Do 5fπ and 5gπ cross in LiH³⁺?

An electron in ℝ³ has H = −½Δ − 3/r_A − 1/r_B in atomic units, with A and B fixed R apart. In ξ = (r_A+r_B)/R and η = (r_B−r_A)/R, the level 5fπ has axial angular momentum m = 1, one node in ξ and 2 nodes in η, and 5gπ has m = 1, no node in ξ and 3 nodes in η (the names are those of the united atom). Are their energies E(R) ever equal?

Bounds are rounded outwards (lower ones down, upper ones up). The column "apart by at least" and the percentage come from the printed bounds.

5fπ starts from charge 4's 5f as −8/25 − 0.001829R². 3pπ, 4dπ and 5fπ never cross, so at large R they end at −1/2 (n = 3 on A), −9/32 (n = 4 on A) and −9/50 (n = 5 on A), 5fπ with parabolic numbers n₁ = 1, n₂ = 2. There it is about −9/50 − 1/R − 5/(2R²).
5gπ starts from charge 4's 5g as −8/25 − 0.0009420R². 2pπ, 3dπ, 4fπ and 5gπ never cross, so at large R they end at −9/8 (n = 2 on A), −1/2 (n = 3 on A), −9/32 (n = 4 on A) and −9/50 (n = 5 on A), 5gπ with parabolic numbers n₁ = 0, n₂ = 3. There it is about −9/50 − 1/R − 15/(2R²).
These series put 5fπ lower at small R and 5gπ lower at large R.

With E = −2p²/R², 2r_Ar_B(H−E) is the sum of X = −∂(ξ²−1)∂ + 1/(ξ²−1) + p²(ξ²−1) − 4Rξ on ξ > 1 and Y = −∂(1−η²)∂ + 1/(1−η²) + p²(1−η²) − 2Rη on |η| < 1. 5fπ pairs X's second eigenvalue α with Y's third β, and 5gπ the lowest with the fourth. As α + β grows with p and vanishes at the level, a level is above a trial energy exactly when its α + β > 0 there. On Laguerre and Legendre series, X and Y are diagonal plus a sum of squares. Dropping the squares beyond a cut gives exact floors under α and β, and zeroing the coefficients beyond it gives ceilings.
At R = 3 and p = 1.22, 5fπ has α ≤ −13.18 and β ≤ 13.10, so α + β ≤ −0.08; 5gπ has α ≥ −20.86 and β ≥ 20.97, so α + β ≥ 0.11. So 5fπ < −2(1.22/3)² < 5gπ.
At R = 5 and p = 2.05, 5fπ has α ≥ −14.9 and β ≥ 15.1, so α + β ≥ 0.2; 5gπ has α ≤ −23.2 and β ≤ 22.8, so α + β ≤ −0.4. So 5gπ < −2(2.05/5)² < 5fπ.
Hence they cross between 3 and 5. At 5, cuts at N Laguerre and L Legendre terms give:
N | L | 5gπ | 5fπ | apart by at least | time
3 | 5 | [−0.386, −0.337] | [−0.347, −0.326] | overlap | 10 ms
4 | 7 | [−0.3453, −0.3444] | [−0.3323, −0.3321] | 0.0121 | 10 ms

Bisecting [3, 5], with cuts that enclose each level to 1/30 of their difference before rounding:
R | 5fπ | 5gπ | lower | N, L (each the larger of the two levels')
4 | [−0.3349, −0.3348] | [−0.3360, −0.3359] | 5gπ | 5, 8
3.5 | [−0.3343, −0.3342] | [−0.3322, −0.3321] | 5fπ | 5, 8
3.8 | [−0.33477, −0.33475] | [−0.33437, −0.33435] | 5fπ | 5, 8
3.9 | [−0.33481, −0.33480] | [−0.33514, −0.33513] | 5gπ | 5, 8
3.85 | [−0.334787, −0.334785] | [−0.334743, −0.334742] | 5fπ | 5, 9
3.88 | [−0.33480, −0.33479] | [−0.33499, −0.33497] | 5gπ | 5, 8
3.86 | [−0.334791, −0.334790] | [−0.334821, −0.334820] | 5gπ | 5, 9
A crossing lies in [3.85, 3.86], a range of 0.26%. The product RE falls as R grows, by the virial theorem, so the energy there is between 3.86×(−0.3348)/3.85 ≥ −0.3357 and 3.85×(−0.33478)/3.86 ≤ −0.3339, using long cuts for 5fπ's floor at 3.86 and its ceiling at 3.85.

There, uncertified, 5fπ has kinetic energy 0.337, ⟨ξ⟩ = 2.45 and ⟨η⟩ = −0.12 in its eigenfunctions of X and Y, and 5gπ has 0.365, 2.81 and −0.08, so the slopes differ by 0.028/3.85 ≈ 0.0073. Both have m = 1, yet the non-crossing rule fails, because α is a further conserved quantity: about −13.8 for 5fπ and −21.6 for 5gπ.

Since RE falls, on a stretch [x, y] the difference 5fπ − 5gπ is at least (y × 5fπ's floor at y − x × 5gπ's ceiling at x)/y:
on [8.2, 10], (8.2×0.364 − 10×0.289)/10 ≥ 0.00948;
on [7.2, 8.2], (7.2×0.361 − 8.2×0.306)/8.2 ≥ 0.0109;
on [6.54, 7.2], (6.54×0.357 − 7.2×0.316)/7.2 ≥ 0.00827;
on [6.08, 6.54], (6.08×0.353 − 6.54×0.322)/6.54 ≥ 0.00617;
on [5.74, 6.08], (5.74×0.351 − 6.08×0.326)/6.08 ≥ 0.00537;
on [5.48, 5.74], (5.48×0.348 − 5.74×0.328)/5.74 ≥ 0.00423;
on [5.27, 5.48], (5.27×0.346 − 5.48×0.33)/5.48 ≥ 0.00274;
on [5, 5.1], (5×0.344 − 5.1×0.332)/5.1 ≥ 0.00525.
With one more such stretch, not shown, that excludes a crossing from 5 to 10.